Finite-size gap criteria for a 4-state chain with a matrix-product ground state

On an infinite chain with the states |0⟩, |1⟩, |2⟩, |3⟩, Ω has amplitudes ⋯A(s₁)A(s₂)⋯, where
A(0) = [[0,2], [2,−1]]
A(1) = [[2,0], [−1,0]]
A(2) = [[0,1], [1,2]]
A(3) = [[0,1], [−1,0]]
In H = Σhᵢ, each h projects 2 adjacent sites on the kernel of their density matrix in Ω. Bound the bulk gap Δ.

All bounds are rounded outwards (lower ones down, upper ones up). The percentage width comes from the printed bounds, as does the percentage after “at least”, which is rounded down.

The entries of A(s₁)A(s₂) give the 2-site states that occur in Ω:
(1,1): 4|00⟩ − 2|01⟩ + 2|02⟩ − 2|03⟩ + 4|11⟩ + 2|20⟩ − |21⟩ + |22⟩ − |23⟩ + 2|30⟩ − |31⟩ + |32⟩ − |33⟩
(1,2): −2|00⟩ + 4|02⟩ + 4|10⟩ + 2|12⟩ + 2|13⟩ − |20⟩ + 2|22⟩ − |30⟩ + 2|32⟩
(2,1): −2|00⟩ + 5|01⟩ − |02⟩ + |03⟩ − 2|11⟩ + 4|20⟩ + 2|22⟩ − 2|23⟩ − 2|31⟩
(2,2): 5|00⟩ + 2|03⟩ − 2|10⟩ − |12⟩ − |13⟩ + 5|22⟩ + |23⟩ − 2|30⟩ − |32⟩ − |33⟩
They span 4 of 16 dimensions. Products of length 1 span all 2×2 matrices and 2 sites have exactly 4 zero-energy states. So on any longer stretch those differ only by their end indices, and Ω is the infinite chain's only one. The range of h is the orthogonal complement, spanned by these vectors:
|12⟩ − |13⟩
|10⟩ − |12⟩ − |13⟩
|12⟩ − |21⟩ − |32⟩
|02⟩ − |03⟩ − |10⟩ − |11⟩
|21⟩ − |23⟩ + |31⟩ − |33⟩
|01⟩ + |02⟩ − |10⟩ − |20⟩ + |30⟩
|01⟩ − |03⟩ − |21⟩ + |23⟩ + |31⟩ − |33⟩
|00⟩ + |01⟩ − |03⟩ − |11⟩ + |12⟩ − |20⟩ + |30⟩
|01⟩ − |03⟩ + |11⟩ − |20⟩ − |23⟩ − |30⟩ − |32⟩
|00⟩ + |01⟩ + |03⟩ + |13⟩ − |21⟩ − |22⟩ + |31⟩ + |32⟩
|11⟩ + |20⟩ + |21⟩ − |30⟩ + |31⟩ + 2|33⟩
|00⟩ + |01⟩ + |02⟩ + |12⟩ + 2|21⟩ − |22⟩ − |32⟩

H² is H plus anticommutators, and only those of overlapping terms can be negative. Projectors obey {h₁,h₂} ≥ −c(h₁ + h₂), where c² is the largest eigenvalue x < 1 of h₁h₂. Its distinct blocks with such an x above 0:
On the 64 states connected to |000⟩ h₁ and h₂ have ranks 48 and 48; x = 0.2675
So c ≤ 0.518: H² ≥ (1 − 2c)H has coefficient −0.036 and fails.

Finite-size criteria. Let εₘ be the least nonzero level of m consecutive terms. Here ε₄ ≥ 0.3967, so for weights wⱼ the translates of (Σwⱼhⱼ)² sum to at least ε₄(Σwⱼ)²H/4, by Cauchy–Schwarz. That sum counts the products of terms n apart with weight qₙ = Σwⱼwⱼ₊ₙ. Compared with q₁H², it lacks only products of commuting terms, which are ≥ 0, and h² = h bounds its excess.
Knabe's flat weights: w = (1, 1, 1, 1), q = (4, 3, 2, 1), so 3H² + H ≥ (4²/4)·0.3967H, and Δ ≥ 0.1956.
Gosset and Mozgunov's j(m + 1 − j): w = (2, 3, 3, 2), q = (26, 21, 12, 4), so 21H² + 5H ≥ (10²/4)·0.3967H, and Δ ≥ 0.234.

The transfer map E(X) = ΣA(s)XA(s)ᵀ is [[4,0,0,6], [−2,0,4,0], [−2,4,0,0], [7,0,0,5]] on X₁₁,X₁₂,X₂₁,X₂₂. From (x + 4)(x + 2)(x − 4)(x − 11) = 0 its top eigenvalue is λ = 11, with left eigenvector L = diag(1, 1) and right R = [[42,−12], [−12,49]]. The next in modulus is 4, so the correlation length is 0.989.

One site has density matrix [[461,−144,48,2], [−144,210,−42,18], [48,−42,239,31], [2,18,31,91]]/1001. A single mode Σₓe^(ikx)(Oₓ − ⟨O⟩)Ω is orthogonal to Ω, so Δ is at most its energy f/S, where f and S are the Fourier sums over all x of ⟨O₀†HOₓ⟩ and of the connected Cₓ = ⟨O₀†Oₓ⟩. Cₓ and S come from unrounded values. The 9 best distinct bounds from the |s⟩⟨t|, with k the best multiple of π/2 or π/3 for each O:
O | ⟨O⟩ | C₀, C₁, C₂ | f | k | S | Δ ≤
|0⟩⟨0| | 0.461 | 0.248, 0.0325, 0.00987 | 0.379 + 0.0430 cos k | 0 | 0.345 | 1.23
|0⟩⟨1| | −0.144 | 0.189, −0.00108, 0.0277 | 0.191 − 0.00505 cos k | 0 | 0.250 | 0.744
|0⟩⟨2| | 48/1001 | 0.236, −0.0266, 0.0195 | 0.2761 − 0.01401 cos k | π | 0.3486 | 0.833
|0⟩⟨3| | 2/1001 | 0.0909, −0.0331, 0.00241 | 0.09257 − 0.04687 cos k | π | 0.1636 | 0.853
|1⟩⟨0| | −0.144 | 0.440, −0.00108, 0.0277 | 0.626 − 0.00298 cos k | 0 | 0.501 | 1.25
|1⟩⟨1| | 30/143 | 0.166, 60/1859, −0.00587 | 0.2235 + 0.07628 cos k | π/2 | 0.1771 | 1.27
|2⟩⟨0| | 48/1001 | 0.458, −0.0266, 0.0195 | 0.624 − 0.0109 cos k | π | 0.570 | 1.12
|2⟩⟨2| | 0.239 | 0.182, 0.0650, 0.0155 | 0.1978 + 0.08062 cos k | 0 | 0.3644 | 0.765
|2⟩⟨3| | 31/1001 | 0.0900, −0.00922, −0.00366 | 0.110 − 0.00182 cos k | 2π/3 | 0.103 | 1.08
Optimizing a plane wave of one tensor B that replaces the A's on 1, 2, 3, 4 sites (12, 48, 192, 768 parameters, 3 s) gives Δ ≤ 0.3260, 0.3247, 0.3246, 0.3246 at k = 0.

The lower bounds from each length follow. A semidefinite program also finds a γ for which H² − γH splits into positive m-term pieces and positive distant products, so Δ ≥ γ.
m | largest matrix | εₘ ≥ | Knabe | Gosset–Mozgunov | unknowns in the program | γ | seconds
2 | 64 | 0.4828 | none | none | 78 | 0.299 | 0.04
3 | 256 | 0.4423 | 0.163 | 0.197 | 1830 | 0.3194 | 4
4 | 1024 | 0.3967 | 0.1956 | 0.234 | – | not run | 1

So 0.3194 ≤ Δ ≤ 0.3246, a width of 1.6% of the upper bound. The level ε₄ exceeds Δ by at least 22%.

Multiplying A(3) by t and rebuilding h gives these brackets, from γ on 3 terms and B on 3 sites:
t | correlation length | Δ
1/3 | 1.38 | 0.147 to 0.177
1/2 | 1.30 | 0.178 to 0.200
1 | 0.989 | 0.319 to 0.325
2 | 0.971 | 0.346 to 0.347
3 | 1.56 | 0.165 to 0.167